An off-centre donor in a parabolic well

The confinement has ω_z = 0.1. In effective atomic units and without spin, H = ½p² + 0.005(z − 4)² − 1/r. Enclose E, the lowest level with L_z = m = 0, in the 3D continuum.

Bounds, including intermediate ones, are rounded outwards (lower ones down, upper ones up), and each ε up to which W ≥ 0 is proved is rounded down. Gaps and percentages come from the printed numbers.

Expanded, H = H₀ − 1/r with H₀ = ½p² + 0.005z² − 0.04z + 0.08. Its spectrum in the sector starts at E₀ = 0.5·0.1 = 0.05.

Dropping the harmonic terms leaves the Coulomb level n = 1, so E ≥ −1/2. Giving 0.4985p² to the attraction puts its level n = 1 at −0.5/0.997. Then H₀ − 0.4985p² starts at 0.05·√0.003 ≥ 0.0027. Together, E ≥ −0.4989. From above, the trial function e^(−λr) with nℓ = 1s has ⟨H⟩ = 0.5λ² − λ + 0.08 + 0.005/λ², and λ = 1 gives E ≤ −0.415.

To prove E ≥ ε, show that H − ε has no negative eigenvalue. For a share t of the kinetic energy, write H − ε = [t(p² + λ²)/2 − 1/r] + W. The bracket is diagonal in the Sturmians, which are Coulomb functions with the common exponent λ and ⟨1/r⟩ = 1. Its entries are tλn − 1, with n = radial nodes + ℓ + 1, so only the first few are negative. If W ≥ 0, then W ≥ WP(PWP)⁻¹PW for any projector P (Aronszajn), and with P on a few Sturmians that leaves a finite matrix. For one function φ, with w = ⟨s, Wφ⟩ on each Sturmian s, the determinant changes sign, so that one negative eigenvalue is lifted, if ⟨φ, Wφ⟩ + Σw²/(tλn − 1) < 0. Sturmians left out of a table have w = 0.

Take t = 0.87, λ = 1 and ε = −0.4202. Then H₀ − 0.435p² starts at 0.05·√0.13 ≥ 0.018027. That is at least ε + tλ²/2 = 0.0148, so W ≥ 0. For the single Sturmian φ with nℓ = 1s,
  Wφ = [0.13/r + 0.0002 + 0.005z² − 0.04z]φ.
The table has each operator's element between s and φ at λ = 1. By scaling, w is their sum with the weights 0.0002, 0.005 and −0.04, plus 0.13 for s = φ.
s (nℓ) | overlap | z² | z | w | tλn − 1 | w²/(tλn − 1)
1s | 1 | 1 | 0 | 0.13520 | −0.13 | −0.14061
2s | −√2/2 | −3√2/2 | 0 | −0.010748 | 0.74 | 1.56e-4
2p | 0 | 0 | √2 | −0.056569 | 0.74 | 0.0043244
3s | 0 | √3 | 0 | 0.0086603 | 1.61 | 4.66e-5
3p | 0 | 0 | −√2/2 | 0.028284 | 1.61 | 4.97e-4
3d | 0 | √6 | 0 | 0.012247 | 1.61 | 9.32e-5
4s | 0 | −1/2 | 0 | −0.0025000 | 2.48 | 2.52e-6
4d | 0 | −1 | 0 | −0.0050000 | 2.48 | 1.01e-5
The last column and ⟨φ, Wφ⟩ = 0.13520 add up to −2.8e-4 < 0. That lifts the bracket's only negative entry, so E ≥ −0.4202.

A mixture φ = Σ c·s does better, at t = 0.87, λ = 1 and ε = −0.419. Then H₀ − 0.435p² starts at 0.05·√0.13 ≥ 0.018027. That covers ε + tλ²/2 = 0.016. With ⟨X⟩ for ⟨s, Xφ⟩ at λ = 1,
  w = ⟨s, Wφ⟩ = 0.13·n·c − 0.001⟨1⟩ + 0.005⟨z²⟩ − 0.04⟨z⟩.
s (nℓ) | c | ⟨1⟩ | ⟨z²⟩ | ⟨z⟩ | w | tλn − 1 | w²/(tλn − 1)
1s | 15 | 15.000 | 15.000 | 1.4142 | 1.9534 | −0.13 | −29.352
2s | 0 | −10.607 | −31.820 | −3.0000 | −0.028493 | 0.74 | 0.00110
2p | 1 | 2.0000 | 9.0000 | 21.213 | −0.54552 | 0.74 | 0.40215
3s | 0 | 0 | 25.981 | 2.4495 | 0.031925 | 1.61 | 6.33e-4
3p | 0 | −1.00000 | −13.5000 | −10.6066 | 0.35776 | 1.61 | 0.0795
3d | 0 | 0 | 36.7423 | 3.46410 | 0.045148 | 1.61 | 0.00127
4s | 0 | 0 | −7.50000 | −0.707107 | −0.0092157 | 2.48 | 3.42e-5
4p | 0 | 0 | 8.5381 | 0 | 0.042691 | 2.48 | 7.35e-4
4d | 0 | 0 | −15.000 | −1.4142 | −0.018432 | 2.48 | 1.37e-4
4f | 0 | 0 | 7.5895 | 0 | 0.037948 | 2.48 | 5.81e-4
5p | 0 | 0 | −2.0125 | 0 | −0.010063 | 3.35 | 3.02e-5
5f | 0 | 0 | −2.6833 | 0 | −0.013417 | 3.35 | 5.37e-5
Here Σ cw = 28.76 and the last column sums to −28.87. Their total is negative, so E ≥ −0.419.

Now P takes all Sturmians with n ≤ N. The upper bound is Rayleigh–Ritz's in the same shells, with its own λ, and both are checked in interval arithmetic.
N | functions | λ | t | lower | upper | gap/binding | seconds, given λ
1 | 1 | 1 | 0.87 | −0.4200 | −0.4150 | 0.011 | 0.02
2 | 3 | 0.9 | 0.99997 | −0.418386 | −0.41824 | 3.1e-4 | 0.01
3 | 6 | 1.1 | 0.73 | −0.4183709 | −0.4183621 | 1.9e-5 | 0.01
5 | 15 | 1.1 | 0.73 | −0.418368755 | −0.418368656 | 2.1e-7 | 0.02
The binding energy obeys 0.468368656 ≤ E₀ − E ≤ 0.468368755, and relative gaps use its lower end. The earlier lower bounds fall short of the best upper one by 17% (free atom), 17% (shared kinetic energy), 0.39% (one-function projection) and 0.13% (mixture).

Perturbation theory from −1/2 adds 0.085 at first order, and −8.958e-5 (ℓ = 0), −0.0036 (ℓ = 1) and −8.333e-5 (ℓ = 2) at second order. Its total, −0.418773, is below the best lower bound by 0.086% of the binding energy.

At N = 3 and λ = 1.1, a small t leaves more Sturmians with tλn < 1, and a large t makes W ≥ 0 fail sooner:
t | 1/(tλ) | W ≥ 0 is proved up to ε = | lower
0.07 | 13.0 | 0.0058 | none found
0.2 | 4.55 | −0.0763 | none found
0.4 | 2.27 | −0.2033 | −0.418388
0.73 | 1.25 | −0.4157 | −0.4183709
0.86 | 1.06 | −0.5016 | −0.5017

The best Ritz function's moments (uncertified), with the first trial's in brackets, are ⟨1/r⟩ ≈ 0.997 (1.00), ⟨x² + y²⟩ ≈ 2.02 (2.00), ⟨z²⟩ ≈ 1.03 (1.00) and ⟨z⟩ ≈ 0.165 (0). The weights of ℓ = 0, 1 and 2 are 0.99277, 0.00722 and 5.4e-6.

Varying the offset, which leaves E₀ the same:
offset | binding at least | at most
0.4 | 0.54438 | 0.54439
2.4 | 0.51748 | 0.51750
4 | 0.46836 | 0.46837
5.2 | 0.41547 | 0.41551

The sector's lowest level of H + gz is concave in g, and its slope is the mean ⟨z⟩. So the chords between lower bounds at ±g and E ≤ −0.418368656 enclose that mean.
g | lower at g | lower at −g | mean ≥ | ≤
0.01 | −0.416942161 | −0.420253977 | 0.142 | 0.189
0.001 | −0.418206097 | −0.418535987 | 0.1625 | 0.1674
0.0001 | −0.418352284 | −0.418385272 | 0.1637 | 0.1662